Lehmann's bounds on four ¹Σ⁺ levels of two electrons on charges 3/2, 3/2, 3/2 and 1 (line, R = 1.5 bohr)

Two electrons move in the continuum around fixed point charges: X(1), X(2), X(3) and X(4) lie on a line in that order, with spacing R, where R = 1.5. In atomic units Ĥ = h₁ + h₂ + 1/r₁₂, with h = −∇²/2 − (3/2)/r_X(1) − (3/2)/r_X(2) − (3/2)/r_X(3) − 1/r_X(4). Energies omit the Coulomb energy among the centres, (3/2)/1.5 + 2·(9/4)/1.5 + (3/2)/3 + (9/4)/3 + (3/2)/4.5 ≈ 5.583. The point group is C∞v, of whose rotations about the z axis only multiples of 45° are used to sort the states. In the sector ¹Σ⁺ (totally symmetric), the levels are E₀ ≤ E₁ ≤ …, with each multiplet counted once. Enclose the lowest few together.

Energy bounds are rounded outwards (lower ones and ρ down, upper ones up), and certified gaps are rounded up. Heights above E₀ and their percentages come from the printed bounds.

The states of h below −0.78 are counted by the eigenvalues above 1 of its Birman–Schwinger kernel. Expanding that in 1540 Sturmians, with a bound on the rest, shows that eigenvalue number 26 is at most 0.984, so there are only 25: 9×σ + 5×π + 2×δ + φ. Gaussian orbitals |i⟩ approximate those, and δ + 5×σ + 3×π more allow for correlation. Bounds on their residuals prove h ≥ Σ eᵢ|i⟩⟨i| − 0.78(1 − P), where P projects on all 38. These are the main ones used below, with their radius about the centre of charge, their mean inverse distance from each kind of centre (which shows where they sit) and their e:

orbital | √⟨r²⟩ | ⟨1/r_X(1)⟩ | ⟨1/r_X(2)⟩ | ⟨1/r_X(3)⟩ | ⟨1/r_X(4)⟩ | e
1σ | 1.19 | 0.63 | 1.34 | 0.99 | 0.42 | −3.584
2σ | 1.70 | 0.83 | 0.78 | 1.09 | 0.54 | −3.006
3σ | 2.10 | 1.09 | 0.86 | 0.60 | 0.52 | −2.379
4σ | 2.6 | 0.40 | 0.55 | 0.78 | 1.00 | −1.790
5σ | 2.6 | 0.39 | 0.53 | 0.47 | 0.33 | −1.533

Without repulsion a configuration has its bare energy, the sum of its e. A state with an electron outside P is only known to lie above −3.584 − 0.78 = −4.364, a ceiling on every bound from these orbitals. Bazley's projection restores part of the repulsion: by Cauchy–Schwarz, 1/r₁₂ is at least the operator that is (Q r₁₂ Q)⁻¹ on a set Q of configurations and 0 elsewhere, so that replacement lowers every level.

Alone in Q, a configuration is lifted by 1/⟨r₁₂⟩, which is less than its true ⟨1/r₁₂⟩, while the others stay at their bare energies. The lowest few are:

sector | configuration | bare | ⟨r₁₂⟩ | bare + 1/⟨r₁₂⟩ | ⟨1/r₁₂⟩
¹Σ⁺ | (1σ)² | −3.584 − 3.584 = −7.168 | 1.495 | −6.50 | 0.900
¹Σ⁺ | 1σ 2σ | −3.584 − 3.006 = −6.590 | 1.453 | −5.90 | 0.925
¹Σ⁺ | (2σ)² | −3.006 − 3.006 = −6.012 | 2.112 | −5.54 | 0.720
¹Σ⁺ | 1σ 3σ | −3.584 − 2.379 = −5.963 | 2.058 | −5.48 | 0.759
¹Σ⁺ | 2σ 3σ | −3.006 − 2.379 = −5.385 | 1.813 | −4.83 | 0.809
¹Σ⁺ | 1σ 4σ | −3.584 − 1.790 = −5.374 | 2.666 | −5.00 | 0.570
¹Σ⁺ | 1σ 5σ | −3.584 − 1.533 = −5.117 | 2.640 | −4.74 | 0.489

That projection supplies a ρ ≤ Eₙ. Take the lowest n Ritz functions ψ of K correlated Gaussians, with upper bounds λ and residuals r = (Ĥ − λ)ψ. If their matrix of (Ĥ − x)(Ĥ − ρ) has k negative eigenvalues, then at least k levels lie between x and ρ, so Eₙ₋ₖ > x. That is Lehmann's bound. Even with half its kinetic energy, h is certified to stay above −5. So with T the electrons' kinetic energy and any s > 0, Ĥ + c ≥ (T + s)/2 for c = 10 + s/2. Dividing the product by Ĥ + c gives a weighted bound, in which (ρ + c)μ takes the place of ‖r‖² when x is near λ, for a certified μ ≥ 2⟨r|(T + s)⁻¹|r⟩. For comparison, "one by one" estimates the gap from applying that to single functions from the top down, each taking as its ρ the better of the result for the level above and Bazley's bound on it.

¹Σ⁺ has 14·15/2 (σ⊗σ) + 8·9/2 (π⊗π) + 3·4/2 (δ⊗δ) + 1·2/2 (φ⊗φ) = 148 configurations. With Q made from the lowest orbitals:

orbitals | size of Q | E₀ ≥ | E₁ ≥ | E₂ ≥ | E₃ ≥ | E₄ ≥
1 | 1 | −6.590 | −6.500 | −6.012 | −5.963 | −5.385
2 | 3 | −6.481 | −5.963 | −5.902 | −5.490 | −5.385
3 | 6 | −6.461 | −5.893 | −5.538 | −5.374 | −5.283
5 | 7 | −6.456 | −5.893 | −5.537 | −5.374 | −5.283
7 | 16 | −6.446 | −5.865 | −5.516 | −5.282 | −4.958
12 | 25 | −6.445 | −5.858 | −5.514 | −5.274 | −4.956
18 | 47 | −6.440 | −5.854 | −5.508 | −5.261 | −4.945
25 | 64 | −6.438 | −5.850 | −5.506 | −5.259 | −4.942
31 | 94 | −6.428 | −5.843 | −5.495 | −5.238 | −4.931
38 | 148 | −6.416 | −5.819 | −5.481 | −5.221 | −4.904

Take n = 4, ρ = −4.904, s = 2 and c = 11. In brackets is each Ritz value's gap to its weighted lower bound, with both rounded outwards:

K | λ₀ | λ₁ | λ₂ | λ₃ | seconds
8 | −6.222 (no bound) | −5.565 (no bound) | −5.226 (no bound) | −4.869 (no bound) | 0.1
16 | −6.329 (1.742) | −5.709 (1.208) | −5.358 (1.352) | −5.075 (1.516) | 0.4
32 | −6.367 (0.147) | −5.758 (0.681) | −5.420 (0.662) | −5.144 (0.846) | 0.8
64 | −6.380 (0.030) | −5.777 (0.077) | −5.443 (0.126) | −5.171 (0.377) | 2.5
128 | −6.3826 (0.0052) | −5.781 (0.013) | −5.447 (0.025) | −5.178 (0.062) | 6.9
256 | −6.38309 (0.00058) | −5.7820 (0.0015) | −5.4479 (0.0030) | −5.1790 (0.0078) | 30

At K = 256, the certified gaps compare with the estimates from the matrix's diagonal alone:

level | ‖r‖²/(ρ − λ) | unweighted gap | μ(ρ + c)/(ρ − λ) | weighted gap | one by one
E₀ | 0.250/1.47909 ≈ 0.17 | 0.18 | 0.000137·6.096/1.47909 ≈ 0.00056 | 0.00058 | 0.0012
E₁ | 0.255/0.8780 ≈ 0.29 | 0.39 | 0.000203·6.096/0.8780 ≈ 0.0014 | 0.0015 | 0.0034
E₂ | 0.273/0.5439 ≈ 0.50 | 0.55 | 0.000262·6.096/0.5439 ≈ 0.0029 | 0.0030 | 0.0058
E₃ | 0.248/0.2750 ≈ 0.90 | 0.76 | 0.000344·6.096/0.2750 ≈ 0.0076 | 0.0078 | 0.0076

level | leading configurations (uncertified) | best enclosure | height above E₀
E₀ | (1σ)² 91% | [−6.38367, −6.38309] | —
E₁ | 1σ 2σ 91% | [−5.7835, −5.7820] | [0.59959, 0.60167] (±0.17%)
E₂ | (2σ)² 56%, 1σ 3σ 31% | [−5.4509, −5.4479] | [0.93219, 0.93577] (±0.19%)
E₃ | 1σ 3σ 51%, (2σ)² 32% | [−5.1868, −5.1790] | [1.19629, 1.20467] (±0.35%)